Temple's inequality for a Morse-like well

(a) A particle on the line has H = −d²/dx² + V with V = (1/2)e^(−4x) − 10e^(−x) (ħ²/2m = 1). E₀ is its lowest energy. Enclose E₀ from the mean and variance of H in simple states, with a proved bound on the next level.
(b) As in (a), with V = 2e^(−4x) − 10e^(−x).
(c) As in (a), with V = 9e^(−4x) − 10e^(−x).

Bounds are rounded outwards (lower ones down, upper ones up), ρ is rounded down, and energy variances are rounded up. Gaps and percentages come from the rounded numbers as printed.

(a) Put y = e^(−x) > 0, so that y′ = −y and V = y⁴/2 − 10y.

Let E₁ be the bottom of the rest of the spectrum. The Morse potential V₀ = 4y² − 14y has levels eₙ = −(3 − n)² for n < 3, and a continuum from 0. Since
  V − V₀ + 2/3 = y⁴/2 − 4y² + 4y + 2/3 = y(y − 5/3)²(y/2 + 5/3) + (1/6)(y − 2)² + y/27 ≥ 0
min–max gives E₁ ≥ −4 − 2/3 = −14/3.

If E₁ ≥ ρ, then (H − E₀)(H − ρ) ≥ 0, so a state of mean energy η < ρ and variance σ² gives Temple's bounds η − σ²/(ρ − η) ≤ E₀ ≤ η. Take ρ = −14/3.

For ψ = φ = y⁴ e^(−3y), (H + 16)ψ = (y⁴/2 − 9y² + 17y)φ. Averaging over the normalized φ², ⟨yⁿ⁺¹⟩/⟨yⁿ⟩ = (n + 8)/6, so ⟨y⟩ = 4/3, ⟨y²⟩ = 2, ⟨y³⟩ = 10/3, ⟨y⁴⟩ = 55/9, ⟨y⁵⟩ = 110/9, ⟨y⁶⟩ = 715/27 and ⟨y⁸⟩ = 25025/162. Then
  (ψ, (H + 16)ψ) = ⟨y⁴/2 − 9y² + 17y⟩ = 55/18 − 18 + 68/3 = 139/18
  ‖(H + 16)ψ‖² = ⟨y⁸/4 − 9y⁶ + 17y⁵ + 81y⁴ − 306y³ + 289y²⟩ = 25025/648 − 715/3 + 1870/9 + 495 − 1020 + 578 = 39569/648
so η = −16 + 139/18 = −149/18 and σ² = 39569/648 − (139/18)² = 103/72. Thus E₀ ≥ −149/18 − (103/72)/(−14/3 + 149/18) = −20297/2340 > −8.674.

So −8.674 ≤ E₀ ≤ −8.277, a gap of 8.8% of the zero-point energy (4.49). Numerically (uncertified) E₀ ≈ −8.3341. On the same scale the lower bound misses it by 7.6%, and the upper by 1.3%. With the numerical E₁ ≈ −2.673 for ρ, this state would give about −8.5330 (uncertified).

(b) Put y = e^(−x) > 0, so that y′ = −y and V = 2y⁴ − 10y.

The Morse potential V₀ = 64y²/9 − 136y/9 has levels eₙ = −(7/3 − n)² for n < 7/3, and a continuum from 0. Since
  V − V₀ + 3/16 = 2y⁴ − 64y²/9 + 46y/9 + 3/16 = (y − 9/8)²(2y² + 9y/2 + 95/2592) + (289/648)(y − 9/16)² ≥ 0
min–max gives E₁ ≥ −16/9 − 3/16 = −283/144.

Take ρ = −2.

For ψ = φ = y³ e^(−4y), (H + 9)ψ = (2y⁴ − 16y² + 18y)φ. Averaging over the normalized φ², ⟨yⁿ⁺¹⟩/⟨yⁿ⟩ = (n + 6)/8, so ⟨y⟩ = 3/4, ⟨y²⟩ = 21/32, ⟨y³⟩ = 21/32, ⟨y⁴⟩ = 189/256, ⟨y⁵⟩ = 945/1024, ⟨y⁶⟩ = 10395/8192 and ⟨y⁸⟩ = 405405/131072. Then
  (ψ, (H + 9)ψ) = ⟨2y⁴ − 16y² + 18y⟩ = 189/128 − 21/2 + 27/2 = 573/128
  ‖(H + 9)ψ‖² = ⟨4y⁸ − 64y⁶ + 72y⁵ + 256y⁴ − 576y³ + 324y²⟩ = 405405/32768 − 10395/128 + 8505/128 + 189 − 378 + 1701/8 = 695709/32768
so η = −9 + 573/128 = −579/128 and σ² = 695709/32768 − (573/128)² < 1.2. Thus E₀ ≥ −579/128 − 1.2/(−2 + 579/128) > −5.00.

So −5.00 ≤ E₀ ≤ −4.52, a gap of 14% of the zero-point energy (3.45). Numerically (uncertified) E₀ ≈ −4.628. On the same scale the lower bound misses it by 11%, and the upper by 3.1%. With the numerical E₁ ≈ −0.8811 for ρ, this state would give about −4.853 (uncertified).

(c) Put y = e^(−x) > 0, so that y′ = −y and V = 9y⁴ − 10y.

The Morse potential V₀ = 225y²/16 − 135y/8 has levels eₙ = −(7/4 − n)² for n < 7/4, and a continuum from 0. Since
  V − V₀ = 9y⁴ − 225y²/16 + 55y/8 = 9y²(y − 2/3)² + 12y(y − 289/384)² + 959y/12288 ≥ 0
min–max gives E₁ ≥ −9/16.

Take ρ = −9/16.

For ψ = φ = y² e^(−5y), (H + 4)ψ = (9y⁴ − 25y² + 15y)φ. Averaging over the normalized φ², ⟨yⁿ⁺¹⟩/⟨yⁿ⟩ = (n + 4)/10, so ⟨y⟩ = 2/5, ⟨y²⟩ = 1/5, ⟨y³⟩ = 3/25, ⟨y⁴⟩ = 21/250, ⟨y⁵⟩ = 42/625, ⟨y⁶⟩ = 189/3125 and ⟨y⁸⟩ = 2079/31250. Then
  (ψ, (H + 4)ψ) = ⟨9y⁴ − 25y² + 15y⟩ = 189/250 − 5 + 6 = 439/250
  ‖(H + 4)ψ‖² = ⟨81y⁸ − 450y⁶ + 270y⁵ + 625y⁴ − 750y³ + 225y²⟩ = 168399/31250 − 3402/125 + 2268/125 + 105/2 − 90 + 45 = 59637/15625
so η = −4 + 439/250 = −561/250 and σ² = 59637/15625 − (439/250)² < 0.734. Thus E₀ ≥ −561/250 − 0.734/(−9/16 + 561/250) > −2.69.

So −2.69 ≤ E₀ ≤ −2.24, a gap of 19% of the binding energy. Numerically (uncertified) E₀ ≈ −2.326. On the same scale the lower bound misses it by 16%, and the upper by 3.7%. With the numerical E₁ ≈ −0.1321 for ρ, this state would give about −2.592 (uncertified).